Masses 1, 5 and 5 with charges 1, 3 and 3 in a 3D trap, at coupling 0.2

In the 3D continuum (ħ = 1), with no exchange symmetry imposed,
H = p₁²/2 + p₂²/10 + p₃²/10 + r₁²/2 + 3r₂²/2 + 3r₃²/2 + 0.6/r₁₂ + 0.6/r₁₃ + 1.8/r₂₃.
Bound the lowest energy E.

Final and intermediate bounds are rounded outwards (lower ones down, upper ones up), with their coefficients rounded in the safe direction. Gaps come from the printed bounds.

1. No repulsion. Dropping the positive repulsion leaves independent oscillators, so E ≥ (3/2)(1 + √15/5 + √15/5) ≥ 3.823.

2. Tangents. By convexity in r², g/r ≥ 3g/(2d) − gr²/(2d³):
d = 1.6: 0.6/r₁₂ ≥ 0.5625 − 0.147r₁₂²/2
d = 1.6: 0.6/r₁₃ ≥ 0.5625 − 0.147r₁₃²/2
d = 1.2: 1.8/r₂₃ ≥ 2.25 − 1.042r₂₃²/2
The potential is then at least 3.375 + Σ Kᵢⱼrᵢ·rⱼ/2, with K = [0.706, 0.147, 0.147; 0.147, 1.811, 1.042; 0.147, 1.042, 1.811].

3. A sum of squares. For symmetric B and the mass matrix M, Σ ‖(∇ⱼ + (Br)ⱼ)ψ‖²/(2mⱼ) ≥ 0 says that the kinetic energy plus r·BM⁻¹Br/2 is at least (3/2)Σ Bᵢᵢ/mᵢ. B = [0.83, 0.09, 0.09; 0.09, 2.85, 0.9; 0.09, 0.9, 2.85] leaves
K − BM⁻¹B = [0.01386, 0.0048, 0.0048; 0.0048, 0.0164, 0.0079; 0.0048, 0.0079, 0.0164],
which is diagonally dominant, hence nonnegative. Dropping it, E ≥ 3.375 + (3/2)(0.83 + 2.85/5 + 2.85/5) = 6.33.

4. A Gaussian trial state. In exp(−r·Cr/20), ⟨pᵢ²⟩ = 0.15Cᵢᵢ, and each Cartesian component has the covariance 5C⁻¹. A component of rᵢⱼ has the variance σ² = 5(C⁻¹ᵢᵢ + C⁻¹ⱼⱼ − 2C⁻¹ᵢⱼ), and ⟨1/rᵢⱼ⟩ = √(2/π)/σ. Take C = [8, 1, 1; 1, 27, 10; 1, 10, 27], whose leading minors are 8, 215, 4998, with C⁻¹ = [629, −17, −17; −17, 215, −79; −17, −79, 215]/4998.
Kinetic energy: 0.075(8 + 27/5 + 27/5) = 1.41
Trap: (15/2)(629 + 3·215 + 3·215)/4998 ≤ 2.8797
Repulsion: √(1999.2/π)·(0.6/√878 + 0.6/√878 + 1.8/√588) ≤ 2.8942
So E ≤ 1.41 + 2.8797 + 2.8942 ≤ 7.184.

Result: 6.33 ≤ E ≤ 7.184. The gap is 25.4% of the trial energy's rise above step 1, 3.361.

Second case. With no exchange symmetry imposed,
H = p₁²/2 + p₂²/10 + p₃²/10 + r₁²/2 + 3r₂²/2 + 3r₃²/2 + 1.5/r₁₂ + 1.5/r₁₃ + 4.5/r₂₃.

1. No repulsion. As in the last case.

2. Tangents. By convexity in r², g/r ≥ 3g/(2d) − gr²/(2d³):
d = 1.8: 1.5/r₁₂ ≥ 1.25 − 0.258r₁₂²/2
d = 2: 1.5/r₁₃ ≥ 1.125 − 0.188r₁₃²/2
d = 1.55: 4.5/r₂₃ ≥ 4.3548 − 1.209r₂₃²/2
The potential is then at least 6.7298 + Σ Kᵢⱼrᵢ·rⱼ/2, with K = [0.554, 0.258, 0.188; 0.258, 1.533, 1.209; 0.188, 1.209, 1.603].

3. A sum of squares. B = [0.73, 0.19, 0.12; 0.19, 2.46, 1.18; 0.12, 1.18, 2.55] leaves
K − BM⁻¹B = [0.011, −0.0025, −0.00564; −0.0025, 0.0081, 0.00384; −0.00564, 0.00384, 0.00962],
which is diagonally dominant, hence nonnegative. Dropping it, E ≥ 6.7298 + (3/2)(0.73 + 2.46/5 + 2.55/5) ≥ 9.327.

4. A Gaussian trial state. Take C = [6, 2, 2; 2, 23, 13; 2, 13, 23], whose leading minors are 6, 134, 2080, with C⁻¹ = [360, −20, −20; −20, 134, −74; −20, −74, 134]/2080.
Kinetic energy: 0.075(6 + 23/5 + 23/5) = 1.14
Trap: (15/2)(360 + 3·134 + 3·134)/2080 ≤ 4.1972
Repulsion: √(832/π)·(1.5/√534 + 1.5/√534 + 4.5/√416) ≤ 5.7032
So E ≤ 1.14 + 4.1972 + 5.7032 ≤ 11.041.

Result: 9.327 ≤ E ≤ 11.041. The gap is 23.7% of the trial energy's rise above step 1, 7.218.

Third case. With no exchange symmetry imposed,
H = p₁²/2 + p₂²/10 + p₃²/10 + r₁²/2 + 3r₂²/2 + 3r₃²/2 + 3/r₁₂ + 3/r₁₃ + 9/r₂₃.

1. No repulsion. Dropping the positive repulsion leaves independent oscillators, so E ≥ (3/2)(1 + √15/5 + √15/5) ≥ 3.82.

2. Tangents. By convexity in r², g/r ≥ 3g/(2d) − gr²/(2d³):
d = 2: 3/r₁₂ ≥ 2.25 − 0.375r₁₂²/2
d = 2: 3/r₁₃ ≥ 2.25 − 0.375r₁₃²/2
d = 1.92: 9/r₂₃ ≥ 7.031 − 1.272r₂₃²/2
The potential is then at least 11.531 + Σ Kᵢⱼrᵢ·rⱼ/2, with K = [0.25, 0.375, 0.375; 0.375, 1.353, 1.272; 0.375, 1.272, 1.353].

3. A sum of squares. B = [0.45, 0.33, 0.33; 0.33, 2.04, 1.42; 0.33, 1.42, 2.04] leaves
K − BM⁻¹B = [0.00394, −0.00186, −0.00186; −0.00186, 0.0085, 0.00438; −0.00186, 0.00438, 0.0085],
which is diagonally dominant, hence nonnegative. Dropping it, E ≥ 11.531 + (3/2)(0.45 + 2.04/5 + 2.04/5) = 13.43.

4. A Gaussian trial state. Take C = [5, 3, 3; 3, 21, 14; 3, 14, 21], whose leading minors are 5, 96, 1099, with C⁻¹ = [245, −21, −21; −21, 96, −61; −21, −61, 96]/1099.
Kinetic energy: 0.075(5 + 21/5 + 21/5) = 1.005
Trap: (15/2)(245 + 3·96 + 3·96)/1099 ≤ 5.603
Repulsion: √(439.6/π)·(3/√383 + 3/√383 + 9/√314) ≤ 9.635
So E ≤ 1.005 + 5.603 + 9.635 ≤ 16.25.

Result: 13.43 ≤ E ≤ 16.25. The gap is 22.7% of the trial energy's rise above step 1, 12.43.